Rotating before bounding: the XYZ model on an open chain of three sites

Each site has a spin ½ with Pauli matrices X, Y, Z, and a string is a product of these. Enclose the lowest eigenvalue E₀ of
  (a) H = 4X₁X₂ + 4X₂X₃ + 3Y₁Y₂ + 3Y₂Y₃ + 2Z₁Z₂ + 2Z₂Z₃
  (b) H = −3X₁X₂ − 3X₂X₃ − 2Y₁Y₂ − 2Y₂Y₃ + 3Z₁Z₂ + 3Z₂Z₃

Bounds, including intermediate ones, are rounded outwards (lower ones down, upper ones up). Percentages come from the rounded numbers as printed.

(a) A sum Σ aP of mutually anticommuting strings squares to Σ a², so it is at least −√(Σ a²). Splitting the terms into such groups,
  4X₁X₂ + 2Z₂Z₃ ≥ −√(16 + 4) = −2√5
  2Z₁Z₂ + 3Y₂Y₃ ≥ −√(4 + 9) = −√13
  3Y₁Y₂ + 4X₂X₃ ≥ −√(9 + 16) = −5
and E₀ ≥ −5 − 2√5 − √13 ≥ −13.0777.

A unitary U = exp(iθG/2) keeps the spectrum but changes this bound, so G and θ can be chosen to improve it. A string P that anticommutes with G becomes U†PU = cP + i·sPG, where c = cos θ and s = sin θ. G = Y₁Z₂X₃ with c = 0.6, s = 0.8 sends
  4X₂X₃ → 2.4X₂X₃ + 3.2Y₁Y₂, 3Y₁Y₂ → 1.8Y₁Y₂ − 2.4X₂X₃, 2Z₁Z₂ → 1.2Z₁Z₂ + 1.6X₁X₃, 2Z₂Z₃ → 1.2Z₂Z₃ − 1.6Y₁Y₃
and gives H′ = 4X₁X₂ + 5Y₁Y₂ + 3Y₂Y₃ + 1.2Z₁Z₂ + 1.6X₁X₃ + 1.2Z₂Z₃ − 1.6Y₁Y₃.
G = X₁Y₂Z₃ with c = 0.6, s = 0.8 sends
  4X₁X₂ → 2.4X₁X₂ − 3.2Z₂Z₃, 5Y₁Y₂ → 3Y₁Y₂ + 4Z₁Z₃, 3Y₂Y₃ → 1.8Y₂Y₃ − 2.4X₁X₃, 1.6X₁X₃ → 0.96X₁X₃ + 1.28Y₂Y₃, 1.2Z₂Z₃ → 0.72Z₂Z₃ + 0.96X₁X₂
and gives H″ = 3.36X₁X₂ − 2.48Z₂Z₃ + 3Y₁Y₂ + 4Z₁Z₃ + 3.08Y₂Y₃ − 1.44X₁X₃ + 1.2Z₁Z₂ − 1.6Y₁Y₃.

Grouping again,
  3.36X₁X₂ + 4Z₁Z₃ + 3.08Y₂Y₃ ≥ −6.065
  1.2Z₁Z₂ − 1.6Y₁Y₃ ≥ −2
  3Y₁Y₂ − 1.44X₁X₃ − 2.48Z₂Z₃ ≥ −4.151
so E₀ ≥ −12.216.

For an upper bound, use the original H and take the state (unnormalized, with Z = 1 on ↑):
  3|↑↓↓⟩ − 5|↓↑↓⟩ + 3|↓↓↑⟩ on sites 1, 2 and 3, with ⟨X₁X₂⟩ = ⟨Y₁Y₂⟩ = ⟨X₂X₃⟩ = ⟨Y₂Y₃⟩ = −30/43, ⟨Z₁Z₂⟩ = ⟨Z₂Z₃⟩ = −25/43
This gives ⟨H⟩ = 4·(−30/43) + 4·(−30/43) + 3·(−30/43) + 3·(−30/43) + 2·(−25/43) + 2·(−25/43) = −520/43 ≤ −12.0930.

Hence −12.216 ≤ E₀ ≤ −12.0930, a gap of 1.0% of the trial energy's depth below the spectrum's mean (at 0). Numerically (uncertified) E₀ ≈ −12.1493, so the lower bound has 54% of the slack.

(b) Grouping the terms,
  −3X₁X₂ + 3Z₂Z₃ ≥ −√(9 + 9) = −3√2
  3Z₁Z₂ − 2Y₂Y₃ ≥ −√(9 + 4) = −√13
  −2Y₁Y₂ − 3X₂X₃ ≥ −√(4 + 9) = −√13
and E₀ ≥ −3√2 − 2√13 ≥ −11.4538.

G = Z₁Y₂X₃ with c = 0.6, s = −0.8 sends
  −3X₂X₃ → −1.8X₂X₃ − 2.4Z₁Z₂, −2Y₁Y₂ → −1.2Y₁Y₂ − 1.6X₁X₃, −2Y₂Y₃ → −1.2Y₂Y₃ + 1.6Z₁Z₃, 3Z₁Z₂ → 1.8Z₁Z₂ − 2.4X₂X₃
and gives H′ = −3X₁X₂ − 4.2X₂X₃ − 0.6Z₁Z₂ − 1.2Y₁Y₂ − 1.6X₁X₃ − 1.2Y₂Y₃ + 1.6Z₁Z₃ + 3Z₂Z₃.
G = Y₁X₂Z₃ with c = 0.6, s = −0.8 sends
  −3X₁X₂ → −1.8X₁X₂ − 2.4Z₁Z₃, −4.2X₂X₃ → −2.52X₂X₃ + 3.36Y₁Y₃, −1.2Y₁Y₂ → −0.72Y₁Y₂ + 0.96Z₂Z₃, 1.6Z₁Z₃ → 0.96Z₁Z₃ − 1.28X₁X₂, 3Z₂Z₃ → 1.8Z₂Z₃ + 2.4Y₁Y₂
and gives H″ = −3.08X₁X₂ − 1.44Z₁Z₃ − 2.52X₂X₃ + 3.36Y₁Y₃ − 0.6Z₁Z₂ + 1.68Y₁Y₂ + 2.76Z₂Z₃ − 1.6X₁X₃ − 1.2Y₂Y₃.

Grouping again,
  −3.08X₁X₂ + 2.76Z₂Z₃ + 3.36Y₁Y₃ ≥ −5.329
  −0.6Z₁Z₂ − 1.6X₁X₃ − 1.2Y₂Y₃ ≥ −2.089
  1.68Y₁Y₂ − 2.52X₂X₃ − 1.44Z₁Z₃ ≥ −3.354
so E₀ ≥ −10.772.

For an upper bound, use the original H and take the state:
  |↑↑↓⟩ + 2|↑↓↑⟩ + |↓↑↑⟩ on sites 1, 2 and 3, with ⟨X₁X₂⟩ = ⟨Y₁Y₂⟩ = ⟨X₂X₃⟩ = ⟨Y₂Y₃⟩ = 2/3, ⟨Z₁Z₂⟩ = ⟨Z₂Z₃⟩ = −2/3
This gives ⟨H⟩ = −3·(2/3) − 3·(2/3) − 2·(2/3) − 2·(2/3) + 3·(−2/3) + 3·(−2/3) = −32/3 ≤ −10.6666.

Hence −10.772 ≤ E₀ ≤ −10.6666, a gap of 0.99% of the trial energy's depth below the spectrum's mean (at 0). Numerically E₀ ≈ −10.7178, so the lower bound has 51% of the slack.